Ising model on the hyperkagome lattice, with J₁, J₂′ and J₂″

The infinite hyperkagome lattice has sites (1,−1,−1), (2,0,−1), (−1,1,−1), (1,0,0), (0,1,0), (−1,2,0), (−1,−1,1), (0,0,1), (2,2,1), (0,−1,2), (2,1,2), (1,2,2), repeated with periods (4,0,0), (0,4,0) and (0,0,4), with metric R² = x² + y² + z². Each site has a spin σ = ±1, and H = Σ J σᵢσⱼ, counting each pair once, with couplings labelled by symmetry class.

class | R² | example | pairs per site
1 | 2 | (1,0,0) to (0,1,0) | 2
2′ | 6 | (1,0,0) to (−1,−1,1) | 1
2″ | 6 | (0,1,0) to (2,2,1) | 1

Bound the ground-state energy per site, E₀, for (J₁, J₂′, J₂″) = (3, 1, 2), (−4, 2, 1), (3, −1, 1), (4, 1, −1) and (−12, 13, 11).

With spatial averages C = ⟨σᵢσⱼ⟩, the energy per site is E = 2J₁C₁ + J₂′C₂′ + J₂″C₂″. An inequality that holds in every state of a small cluster can be averaged over all the cluster's symmetry images. That makes it a linear constraint on these moments in any configuration, periodic or not. Below, a, b, c, … are the values on a cluster's sites, in order, and brackets give the classes of their pairs. Each step adds a constraint that the last optimum violates, and minimizes E again. The steps were picked from a wider search, with the final certificate known.

For (3, 1, 2), E = 6C₁ + C₂′ + 2C₂″. Term by term, E ≥ −9 at the moments (C₁, C₂′, C₂″) = (−1, −1, −1).
On the equilateral triangle a (1,0,0), b (0,1,0), c (0,0,1) [all pairs in class 1], ⟨(a+b+c)²⟩ = 3 + 6C₁ ≥ 1, as the sum is odd, so L₁ = 1 + 3C₁ ≥ 0. It was −2 at the last optimum; now linear programming gives E ≥ −5 at (−1/3, −1, −1).
On the equilateral triangle a (1,0,0), b (3,−1,1), c (2,1,2) [all pairs in class 2″], (a+b+c)² ≥ 1 gives L₂ = 1 + 3C₂″ ≥ 0. It was −2; now E ≥ −11/3 at (−1/3, −1, −1/3).
On (1,−1,−1), (1,0,0), (0,1,0) [ab, bc in class 1; ac in 2′], (a+b+c)² ≥ 1 gives L₃ = 1 + 2C₁ + C₂′ ≥ 0. It was −2/3; now E ≥ −3 at (−1/3, −1/3, −1/3).
The certificate is E + 3 = (4/3)L₁ + (2/3)L₂ + L₃, in which no term is negative. From above, a search of periodic cells suggests σ = −1 only at (1,0,0), (3,2,0), (0,0,1), (2,2,1), (3,1,3), (1,3,3), with periods (4,0,0), (0,4,0), (0,0,4) (12-site cell). Per cell 16 of 24, 8 of 12 and 8 of 12 pairs are antiparallel, which matches the optimum, so E₀ = −3.
Relative to the ordering energy (a uniformly random configuration’s energy minus this one’s), 3, the gap went 200%, 67%, 22%, 0, and dropping one constraint reopens it to 89% (L₁), 44% (L₂) or 22% (L₃). For general couplings the multipliers are (2J₁ − 2J₂′)/3 on L₁, J₂″/3 on L₂ and J₂′ on L₃. Varying J₂′ alone, the proof holds for 0 ≤ J₂′ ≤ 3. Below 0 the structure is beaten by σ = −1 only at (3,1,−1), (3,−2,0), (0,1,0), (0,0,1), (2,2,1), (3,3,1), (1,−2,2), (0,−1,2), (2,1,2), (2,0,3), (1,3,3), (1,0,4), with periods (4,0,0), (0,4,4), (0,4,−4) (24-site cell), with moments (−1/3, 1, −1/3). Above 3 it is beaten by σ = −1 only at (1,2,−2), (0,3,−2), (1,3,−1), (1,0,0), (3,2,0), (0,0,1), (2,2,1), (2,1,2), (2,0,3), (3,1,3), (0,1,4), (3,3,5), with periods (4,0,0), (0,4,0), (0,0,8) (24-site cell), with moments (0, −1, −1/3).

For (−4, 2, 1), E = −8C₁ + 2C₂′ + C₂″. With L₁ to L₃, E ≥ −31/3 at (1, −1, −1/3).
On the sites of L₃, (a−b+c)² ≥ 1 gives L₄ = 1 − 2C₁ + C₂′ ≥ 0. It was −2; now E ≥ −19/3 at (1, 1, −1/3).
On a (2,0,−1), b (1,0,0), c (0,1,0), d (2,2,1), e (3,2,0) [ab, bc, de in 1; ea in 2′; cd in 2″], one of a = b, b = c, c ≠ d, d = e, e = a must fail. Their failure rates obey 3(1 − C₁)/2 + (1 + C₂″)/2 + (1 − C₂′)/2 ≥ 1, or L₅ = 3 − 3C₁ − C₂′ + C₂″ ≥ 0. It was −4/3; now E ≥ −79/15 at (11/15, 7/15, −1/3).
The certificate is E + 79/15 = (1/15)L₂ + (14/5)L₄ + (4/5)L₅. Take σ = +1 only at (2,0,−1), (3,1,−1), (1,0,0), (0,1,0), (−1,2,0), (3,2,0), (0,5,0), (0,0,1), (−2,2,1), (2,2,1), (−1,3,1), (3,3,1), (0,4,1), (1,−2,2), (0,−1,2), (−2,1,2), (2,1,2), (1,2,2), (0,3,2), (1,−1,3), (2,0,3), (3,1,3), (1,3,3), with periods (4,0,4), (0,4,4), (4,4,−8) (48-site cell). Per cell 12 of 96, 12 of 48 and 28 of 48 pairs are antiparallel, and the moments are (3/4, 1/2, −1/6), so −79/15 ≤ E₀ ≤ −31/6. The gap, (1/15)·(1/2) + (4/5)·(1/12) = 1/10, comes from L₂ = 1/2 and L₅ = 1/12. The search did not close it.
Relative to the ordering energy, 31/6, the gap went 100%, 23%, 1.9%, and dropping one constraint widens it to 4.5% (L₂), 100% (L₄) or 23% (L₅). The simpler choice of σ = −1 only at (2,1,−2), (1,2,−2), (2,0,−1), (3,1,−1), (1,3,−1), (1,0,0), (0,1,0), (3,2,0), (0,0,1), (3,3,1), (0,3,2), (2,2,5), with periods (4,0,0), (0,4,0), (0,0,8) (24-site cell) has moments (2/3, 1/3, −1/3), so the certificate's nonzero term is L₅ = 1/3, and it lies (4/5)·(1/3) = 4/15 above the lower bound.

For (3, −1, 1), E = 6C₁ − C₂′ + C₂″. With L₁ to L₅, E ≥ −10/3 at (−1/3, 1, −1/3).
The certificate is E + 10/3 = 2L₁ + (1/3)L₂ + (1 − C₂′). Take σ = −1 only at (3,1,−1), (3,−2,0), (0,1,0), (0,0,1), (2,2,1), (3,3,1), (1,−2,2), (0,−1,2), (2,1,2), (2,0,3), (1,3,3), (1,0,4), with periods (4,0,0), (0,4,4), (0,4,−4) (24-site cell). Per cell 32 of 48, 0 of 24 and 16 of 24 pairs are antiparallel, which matches the optimum, so E₀ = −10/3.
Relative to the ordering energy, 10/3, dropping one constraint reopens the gap to 120% (L₁) or 20% (L₂). For general couplings the multipliers are 2J₁/3 on L₁, J₂″/3 on L₂ and −J₂′ on (1 − C₂′). Varying J₂′ alone, the proof holds for J₂′ ≤ 0. Above 0 the structure is beaten by σ = −1 only at (1,0,0), (3,2,0), (0,0,1), (2,2,1), (3,1,3), (1,3,3), with periods (4,0,0), (0,4,0), (0,0,4) (12-site cell), with moments (−1/3, −1/3, −1/3).

For (4, 1, −1), E = 8C₁ + C₂′ − C₂″. With L₁ to L₅, E ≥ −4 at (−1/3, −1/3, 1).
The certificate is E + 4 = 2L₁ + L₃ + (1 − C₂″). Take σ = −1 only at (2,1,−2), (3,2,0), (2,−2,1), (0,0,1), (3,3,1), (0,−1,2), (1,2,2), (2,0,3), (3,1,3), (1,3,3), (1,0,4), (0,1,4), with periods (4,0,0), (0,4,4), (0,4,−4) (24-site cell). Per cell 32 of 48, 16 of 24 and 0 of 24 pairs are antiparallel, which matches the optimum, so E₀ = −4.
Relative to the ordering energy, 4, dropping one constraint reopens the gap to 100% (L₁) or 17% (L₃). As C₂′ = −1/3 − (2/3)L₁ + L₃, any configuration within ε of E₀ has −1/3 − (1/3)ε ≤ C₂′ ≤ −1/3 + ε.

For (−12, 13, 11), E = −24C₁ + 13C₂′ + 11C₂″. With L₁ to L₅, E ≥ −50/3 at (0, −1, −1/3).
The certificate is E + 50/3 = (11/3)L₂ + 12L₄ + (1 + C₂′). Take σ = −1 only at (1,2,−2), (0,3,−2), (1,3,−1), (1,0,0), (3,2,0), (0,0,1), (2,2,1), (2,1,2), (2,0,3), (3,1,3), (0,1,4), (3,3,5), with periods (4,0,0), (0,4,0), (0,0,8) (24-site cell). Per cell 24 of 48, 24 of 24 and 16 of 24 pairs are antiparallel, which matches the optimum, so E₀ = −50/3.
Relative to the ordering energy, 50/3, dropping one constraint reopens the gap to 44% (L₂) or 144% (L₄). As C₁ = −(1/2)L₄ + (1/2)(1 + C₂′), any configuration within ε of E₀ has −(1/24)ε ≤ C₁ ≤ (1/2)ε.

The searches whose results were kept took 0.5 s.